Bose–Hubbard model on the square lattice at fixed chemical potential: moment bootstrap

Each site of the infinite square lattice holds any number of bosons, n = b†b. A site has 4 neighbours.
H = −Σ_⟨ij⟩ (b_i†b_j + h.c.) + 4 Σ n_i(n_i − 1) − 7 Σ n_i.
Bound e, the lowest energy per site over all particle numbers.

Bounds and proved ranges are rounded outwards (lower ends down, upper ends up). Gaps come from the rounded bounds.

For a first lower bound, dropping (b_i − b_j)†(b_i − b_j) ≥ 0 from every bond leaves 4n(n − 1) − 11n on each site. For n = 0, 1, 2, … this convex function starts 0, −11, −14, −9, 4, so e ≥ −14.

Trial states give the upper bounds −10.399 from a mean-field product with ⟨n⟩ = 1.70 and |⟨b⟩| = 1.18; −10.469 from a product of clusters of 4 sites.

The bootstrap works with the moments of a large periodic lattice's ground state, which stays a ground state when averaged over the space group, complex conjugation and the global phase. Let 1 be a neighbour of site 0, and average over the choices. Then
e = −7⟨n⟩ + 4⟨b†²b²⟩ − 4⟨b₀†b₁⟩.
Minimizing this under constraints that the ground state obeys gives a lower bound. For any operators O, the matrix ⟨O†O′⟩ is positive (positivity), and ⟨[H, O]⟩ = 0 (stationarity). As no O can lower the energy, the matrix G(O, O′) = ½⟨O†[H, O′] + O′†[H, O]⟩ is positive too (stability). For example,
G(b, b) = 7⟨n⟩ − 8⟨b†²b²⟩ + 4⟨b₀†b₁⟩
G(b†, b†) = −7 + 9⟨n⟩ + 8⟨b†²b²⟩ − 4⟨b₀†b₁⟩
G(n, n) = 4⟨b₀†b₁⟩
G(b², b²) = 6⟨b†²b²⟩ − 16⟨b†³b³⟩ + 8⟨b₀†²b₀b₁⟩
G(b†b², b†b²) = −⟨b†²b²⟩ − 17⟨b†³b³⟩ − 8⟨b†⁴b⁴⟩ + 8⟨b₀†²b₀b₁⟩ + 4⟨b₀†³b₀²b₁⟩
G(b†², b†²) = −12 + 72⟨n⟩ + 90⟨b†²b²⟩ + 16⟨b†³b³⟩ − 16⟨b₀†b₁⟩ − 8⟨b₀†²b₀b₁⟩
G(b, b†b²) = −⟨b†²b²⟩ − 8⟨b†³b³⟩ + 4⟨b₀†²b₀b₁⟩

The first rung is positivity for the operators 1, b₀², b₀³, and b, b† and n on site 0 and its 4 neighbours. Later rungs add stationarity and stability, which grow with the moments in use, and these groups of operators with their adjoints (not counting any that the first rung has):
hops (8 operators): b_i†b_j, n_j on bonds at site 0
far (40 operators): b within three steps
two-step (28 operators): b_i†b_k for two-step paths that contain site 0
cubics (42 operators): b_i, n_i b_i, n_i b_j, b_i†b_j² on the hops' bonds
pairs (17 operators): b_i², b_i b_j there
quartics (25 operators): b_i†²b_i², b_i†²b_i b_j, n_i n_j there
integers: ⟨O†(n₀ − m)(n₀ − m − 1)O′⟩ is positive, for m = 0…3 and O of degree 2 or less
Each dual certificate is checked in interval arithmetic. Its residual is controlled by a priori bounds ⟨b†ᵏbᵏ⟩ ≤ 2.4, 3.3, 3.4, 2.9, … for k = 1, 2, …, which follow from G(bᵏ, bᵏ) ≥ 0.

Each row keeps the earlier constraints. Where there was a choice, the first column shows the gap that each candidate would leave, and the best was taken. Gaps to −10.469 are relative to the size of the best trial state's hopping energy, which is 5.57.
gap if added | added | moments | largest matrix | e ≥ | gap | seconds (other candidates excluded)
– | first rung | 9 | 6 | −14.063 | 65% | 0.03
– | stationarity and stability | 14 | 6 | −14.063 | 65% | 0.03
hops 15%, far 65%, two-step 34%, cubics 22%, pairs 65%, quartics 47%, integers 63% | hops | 51 | 14 | −11.299 | 15% | 0.05
far 15%, two-step 11%, cubics 10%, pairs 11%, quartics 8.9%, integers 15% | quartics | 124 | 39 | −10.966 | 8.9% | 0.1
far 8.9%, two-step 6.3%, cubics 8.1%, pairs 8.9%, integers 8.6% | two-step | 254 | 67 | −10.820 | 6.3% | 0.3
far 6.1%, cubics 5.7%, pairs 6.3%, integers 6.2% | cubics | 377 | 67 | −10.786 | 5.7% | 0.7
far 4.4%, pairs 5.7%, integers 5.5% | far | 580 | 67 | −10.715 | 4.4% | 2
pairs 4.4%, integers 4.3% | integers | 592 | 67 | −10.711 | 4.3% | 2
– | pairs | 592 | 67 | −10.711 | 4.3% | 3
The last rung has 66 stationarity equations. Its gap is 10%* without quartics, 8.7% without stability, 6.0% without cubics, 5.9% without hops, 5.5% without two-step, 5.5% without far, 4.5% without stationarity, 4.4% without integers and still 4.3% without pairs. An asterisk means that the solver stalled short of the optimum, and the entry is the best that was certified with those constraints or some of them.

Some optimal moments of the first and last rungs follow. They are uncertified, and quantities at an optimum use their unrounded values. Extremizing a moment on the last rung, with the energy held below the best trial state's, proves a range for it. A dash marks a first-rung moment that isn't in e.
moment | first rung | last rung | proved range
⟨n⟩ | 1.88 | 1.72 | 1.60 to 1.83
⟨b†²b²⟩ | 1.64 | 1.74 | 1.45 to 2.02
⟨b₀†b₁⟩ | 1.88 | 1.41 | 1.24 to 1.50
⟨n₀n₁⟩ | – | 2.87 | 2.47 to 3.23
⟨b†³b³⟩ | – | 0.84 | 0.55 to 1.06
At the last optimum, G(b, b†b²)² ≤ G(b, b) G(b†b², b†b²) reads 0.804² ≤ 3.74 × 2.60. The density is strictly between 1 and 2, which excludes a Mott insulator of integer filling. In all, −10.711 ≤ e ≤ −10.469. Fitted to the last rung's moments, the operator A ≈ b₀ + 0.87n₀b₀ − 0.5 Σ_j b_j + 0.092n₀ Σ_j b_j − 0.15 Σ_j n_j b_j has ⟨A†A⟩ = 0.016 before rounding, against 1.7 for its first term alone, so its square is a nearly tight constraint.

With stationarity, stability, hops, quartics and two-step added, at other chemical potentials:
coefficient of Σ n | e ≥ | trial state's e | ⟨n⟩
−3 | −4.98 | −4.69 | 0.91 to 1.35
−5 | −7.64 | −7.31 | 1.18 to 1.62
−9 | −14.53 | −14.14 | 1.72 to 2.14
−11 | −18.76 | −18.34 | 1.98 to 2.39